Electrons at fillings 2/11, 3/10 and 1/2 of the n = 1 Landau level, with softened Coulomb repulsion

Spin-polarized electrons on the infinite plane are confined to the n = 1 Landau level, with ν particles per flux quantum. Lengths are in magnetic lengths ℓ, and energies in e²/ℓ. The Coulomb law is softened over a length 1. The pair potential is v(r) = 1/√(r² + 1), with transform v̂(k) = 2π exp(−k)/k. The level's form factor is F = 1 − (1/2)x, with x = k². We bound ε, the least interaction energy per particle less the uniform mean field, in this projected model.

Bounds are rounded outwards: lower ones and their terms down, and upper ones (the trial states' energies) up. Gaps and percentages come from the printed numbers.

The guiding centres Rⱼ have a structure factor s = ⟨|Σⱼ exp(ik·Rⱼ)|²⟩/N ≥ 0, averaged over angles and without the mean density's peak. Write x = k² and [f] = ∫s f exp(−x/2) dx. A particle has on average aₘ = 2ν − 2(−1)ᵐ + [Lₘ] ≥ 0 partners of relative angular momentum m, with Laguerre's Lₘ(x). The statistics make aₘ = 0 for even m. With U = (1 − (1/2)x)² v̂/(4π), ε = ε₀ + [U]/2, where ε₀ = −½∫U exp(−x/2) dx = −0.24176, rounded down. Since s ≥ 0, any W ≤ U has [W] ≤ [U]. A certificate is a W whose moment the constraints bound from below. Interval arithmetic proves each inequality for all x > 0.

Those are the pair constraints. For three-fermion operators O, ⟨O†O + OO†⟩ ≥ 0 gives matrix conditions on the same unknowns. T2 is for a pair with odd m and a hole with angular momentum j about it, up to some m + j. Its diagonal is aₘ/4 + [ψ] ≥ 1, where ψ = 2(i!/(i + l)!) xˡ Lᵢ⁽ˡ⁾(x)² exp(−x/2), i = min(m, j) and l = |m − j|. T1 is for three particles, up to some total angular momentum, and starts with 3a₁ + a₃ ≥ 16 − 16/(3ν).

ν = 2/11.
W = 0.0694L₀ + 0.0399L₁ + 0.0323L₂ + 0.0175L₃ + 0.0071L₄ + 0.0023L₅ = 0.1685 − 0.1969x + 0.1504x²/2 − 0.0689x³/6 + 0.0186x⁴/24 − 0.0023x⁵/120 ≤ U

x | 0.5 | 1 | 1.4 | 2 | 4 | 5.4 | 7 | 10
U | 0.1961 | 0.0460 | 0.0116 | 0 | 0.0338 | 0.0609 | 0.0838 | 0.1071
W | 0.0875 | 0.0361 | 0.0116 | −0.0046 | 0.0279 | 0.0608 | 0.0749 | 0.0695

So [W] = 0.0982 − 0.337ν + 0.0399a₁ + 0.0175a₃ + 0.0023a₅, and ε ≥ −0.24176 + 0.01846 = −0.22330.

ν = 3/10.
W = 0.00875L₀ + 0.00843L₂ + 0.00402L₃ + 0.00101L₄ + 0.00013L₅ = 0.02234 − 0.03361x + 0.02785x²/2 − 0.00936x³/6 + 0.00166x⁴/24 − 0.00013x⁵/120 ≤ U

x | 0.5 | 1 | 2.2 | 4 | 8.2 | 15 | 23.5
U | 0.1961 | 0.0460 | 0.0008 | 0.0338 | 0.0958 | 0.1134 | 0.0935
W | 0.0088 | 0.0012 | 0.0007 | 0.0275 | 0.0955 | 0.0652 | 0.0073

So [W] = 0.02808 − 0.04468ν + 0.00402a₃ + 0.00013a₅, and ε ≥ −0.24176 + 0.00733 = −0.23443.

ν = 1/2. Use T2 for m = 1 and j = 2, with ψ = x(2 − x)² exp(−x/2). The optimum with pair constraints alone violates it, with a₁/4 + [ψ] = 0.700.
W = 0.0081L₀ + 0.004825L₁ + 0.0036L₂ + 0.0006L₃ + 0.0121ψ = 0.017125 − 0.013825x + 0.0054x²/2 − 0.0006x³/6 + 0.0121ψ ≤ U

x | 0.5 | 1 | 1.8 | 4 | 7.5 | 10 | 15
U | 0.1961 | 0.0460 | 0.0010 | 0.0338 | 0.0893 | 0.1071 | 0.1134
W | 0.0215 | 0.0132 | 0.0008 | 0.0248 | 0.0877 | 0.1011 | 0.0967

So [W] = 0.010725 + 0.0121(a₁/4 + [ψ] − 1) + 0.0006(3a₁ + a₃ − 16/3), and ε ≥ −0.24176 + 0.00536 = −0.23640.

Upper bounds come from Hartree–Fock states. Uniform occupation gives νε₀, and each density wave adds its direct energy less its exchange.

State | ν = 2/11 | ν = 3/10 | ν = 1/2
uniform occupation | −0.0439 | −0.0725 | −0.1208
stripes | −0.1804 (period 5.8) | −0.1996 (period 5.3) | −0.2151 (period 5.1)
triangular Wigner crystal | −0.2081 | −0.2139 | −0.2156
triangular crystal of 2-particle bubbles | −0.1694 | −0.2065 | −0.2190
triangular crystal of 3-particle bubbles | – | −0.1817 | −0.2164

Optimized lower bounds follow, first from the pair constraints up to a given m, and last with one group of them left out.

Constraints | ν = 2/11 | ν = 3/10 | ν = 1/2 | Time
s ≥ 0 alone | −0.2418 | −0.2418 | −0.2418 | –
m ≤ 1 | −0.2418 | −0.2418 | −0.2418 | 0.04 s
m ≤ 3 | −0.2304 | −0.2350 | −0.2383 | 0.1 s
m ≤ 5 | −0.2233 | −0.2344 | −0.2383 | 0.09 s
m ≤ 7 | −0.2213 | −0.2341 | −0.2383 | 0.06 s
m ≤ 11 | −0.2211 | −0.2339 | −0.2382 | 0.1 s
m ≤ 15 | −0.2210 | −0.2338 | −0.2381 | 0.1 s
m ≤ 19 | −0.2209 | −0.2338 | −0.2381 | 0.1 s
pairs and T1 to 15 | −0.2209 | −0.2338 | −0.2351 | 0.2 s
pairs and T2 to 4 | −0.2209 | −0.2336 | −0.2363 | 0.1 s
pairs and T2 to 10 | −0.2208 | −0.2312 | −0.2343 | 0.4 s
pairs and T1 to 15 and T2 to 16 | −0.2203 | −0.2286 | −0.2324 | 1.3 s
m ≤ 19 without the statistics' zeros | −0.2210 | −0.2341 | −0.2383 | –
m ≤ 19 without aₘ ≥ 0 | −0.2360 | −0.2368 | −0.2383 | –

With gaps relative to the best trial state's gain over uniform occupation:
At ν = 2/11, −0.2203 ≤ ε ≤ −0.2081 (7.4%); T1 and T2 close 4.7% of the gap that pairs leave.
At ν = 3/10, −0.2286 ≤ ε ≤ −0.2139 (10%); T1 and T2 close 26% of the gap that pairs leave.
At ν = 1/2, −0.2324 ≤ ε ≤ −0.2190 (14%); T1 and T2 close 30% of the gap that pairs leave.

The first amplitudes at the relaxations' optima are uncertified, and 0 means under 0.0005.

m | 1 | 3 | 5 | 7
pseudopotential Vₘ | 0.357 | 0.278 | 0.222 | 0.188
ν = 2/11: aₘ with pair constraints | 0 | 0 | 0 | 0
with T1 and T2 | 0 | 0 | 0 | 0.58
in the best trial state | 0.01 | 0.09 | 0.46 | 1.09
ν = 3/10: aₘ with pair constraints | 0 | 0 | 3.73 | 2.56
with T1 and T2 | 0.21 | 0.45 | 2.29 | 0.86
in the best trial state | 0.17 | 1.05 | 1.92 | 1.68
ν = 1/2: aₘ with pair constraints | 1.49 | 0 | 5.07 | 1.73
with T1 and T2 | 1.29 | 1.48 | 2.79 | 1.69
in the best trial state | 1.45 | 1.64 | 2.28 | 2.47